A moment hierarchy for Fe₁₆ as a ring of 4 linked cubanes

All 16 sites are Fe³⁺ (s = 5/2). H = Σ J Sᵢ·Sⱼ over 28 bonds (model values, cm⁻¹):
J = 60 on 1–16, 4–5, 8–9, 12–13
J = 10 on 1–2, 1–3, 1–4, 2–3, 2–4, 3–4, 5–6, 5–7, 5–8, 6–7, 6–8, 7–8, 9–10, 9–11, 9–12, 10–11, 10–12, 11–12, 13–14, 13–15, 13–16, 14–15, 14–16, 15–16
It has 2.8×10¹² states and 128 site symmetries. Enclose its ground-state energy E₀.

Bounds are rounded outwards (lower ones down, upper ones up). Gaps and percentages come from the printed bounds.

Luttinger–Tisza. As a matrix, J + diag(μ) ⪰ 0 for μ = 70 on {1,4,5,8,9,12,13,16} and 10 on {2,3,6,7,10,11,14,15}. Then H + ½Σ μSᵢ² is a sum of squares, and E₀ ≥ −½Σ μ s(s+1) = −½(8×70×8.75 + 8×10×8.75) ≥ −2800.0. With s² instead, unentangled states have ⟨H⟩ ≥ −2000.0.

Or split H into solvable pieces and their symmetry images, and add up the minima. S(A) sums the spins on the sites A:
  5 S(1,2,3,4)² ≥ 0; likewise S(5,6,7,8)², S(9,10,11,12)² and S(13,14,15,16)²
  60 S₁·S₁₆ ≥ −60×(5/2)×(5/2 + 1) = −525; likewise S₄·S₅, S₈·S₉ and S₁₂·S₁₃
Subtract the squares' s(s+1) terms, 80×8.75 = 700. So E₀ ≥ −4×525 − 700 = −2800.

Matrix-product states of spin 0 keeping 10, 30, 100 and 300 multiplets (11 s) certify E₀ ≤ −2487.9, −2537.3, −2538.1 and −2538.1. From below, minimize ⟨H⟩ over moments that obey ⟨O†O⟩ ≥ 0 for O in a growing span of operators, and two commutator conditions that any ground state meets. Quadratics are Sᵢ·Sⱼ, Sᵢ×Sⱼ and the symmetric traceless tensors SᵢᵃSⱼᵇ (also with i = j). Gaps are relative to the best trial energy, −2538.1:
  the identity and the 16 spins, which is Luttinger–Tisza with the best μ (13 moments, <0.1 s): E₀ ≥ −2800.0, gap 10%
  + quadratics on the 28 bonds (124 moments, 0.1 s): E₀ ≥ −2561.0, gap 0.90%
  + quadratics on 52 pairs within distance 2 (256 moments, 0.2 s): E₀ ≥ −2554.0, gap 0.63%
  + quadratics on all 120 pairs (399 moments, 0.7 s): E₀ ≥ −2552.5, gap 0.57%
  + ⟨[H, Sᵢ·Sⱼ×Sₖ]⟩ = 0 (399 moments, 0.5 s): E₀ ≥ −2552.4, gap 0.56%
  + ⟨[O†, [H, O]]⟩ ≥ 0 (399 moments, 2 s): E₀ ≥ −2551.6, gap 0.53%
  + Sᵢ(Sⱼ·Sₖ) and Sᵢ·Sⱼ×Sₖ on connected sites (1144 moments, 4 s): E₀ ≥ −2544.1, gap 0.24%
So −159.01 ≤ E₀/16 ≤ −158.63. Entanglement gains at least −2000 + 2538.1 = 538.1 cm⁻¹, and the enclosure's width, 6, is 1.1% of that.

The quadratics gain 247.5 in reaching −2552.5. That bound falls to −2560.4 (3% of the gain lost) without Sᵢ·Sⱼ, falls to −2757.4 (83% of the gain lost) without Sᵢ×Sⱼ and barely changes without the tensors.

Uncertified mean ⟨Sᵢ·Sⱼ⟩ in the last relaxation (trial state in brackets), for 80 of the 120 pairs:
  distance 1: −0.01 (−0.21) on 16 pairs like 1–2, −4.40 (−3.93) on 4 pairs like 1–4, −8.40 (−8.41) on 4 pairs like 1–16, −8.72 (−8.25) on 4 pairs like 2–3
  distance 2: 4.04 (3.64) on 8 pairs like 1–5, 0.01 (0.19) on 16 pairs like 1–14
  distance 3: −0.002 (0.003) on 16 pairs like 1–6
  distance 4: 3.36 (2.96) on 4 pairs like 1–9
  distance 5: −0.002 (0.00) on 8 pairs like 2–10
The pieces' gap of 10% arises as the trial state's unrounded correlations give 5 S(1,2,3,4)² ≈ 45 against 0 and 60 S₁·S₁₆ ≈ −505 against −525.

With ⟨H⟩ at most the trial energy, quadratics and commutators certify that in any ground state ⟨Sᵢ·Sⱼ⟩, averaged over the 16 pairs like 1–2, is in [−2.79, 0.01], which leaves its sign open. Likewise S(S+1) ≤ 11, so the total spin is at most 2.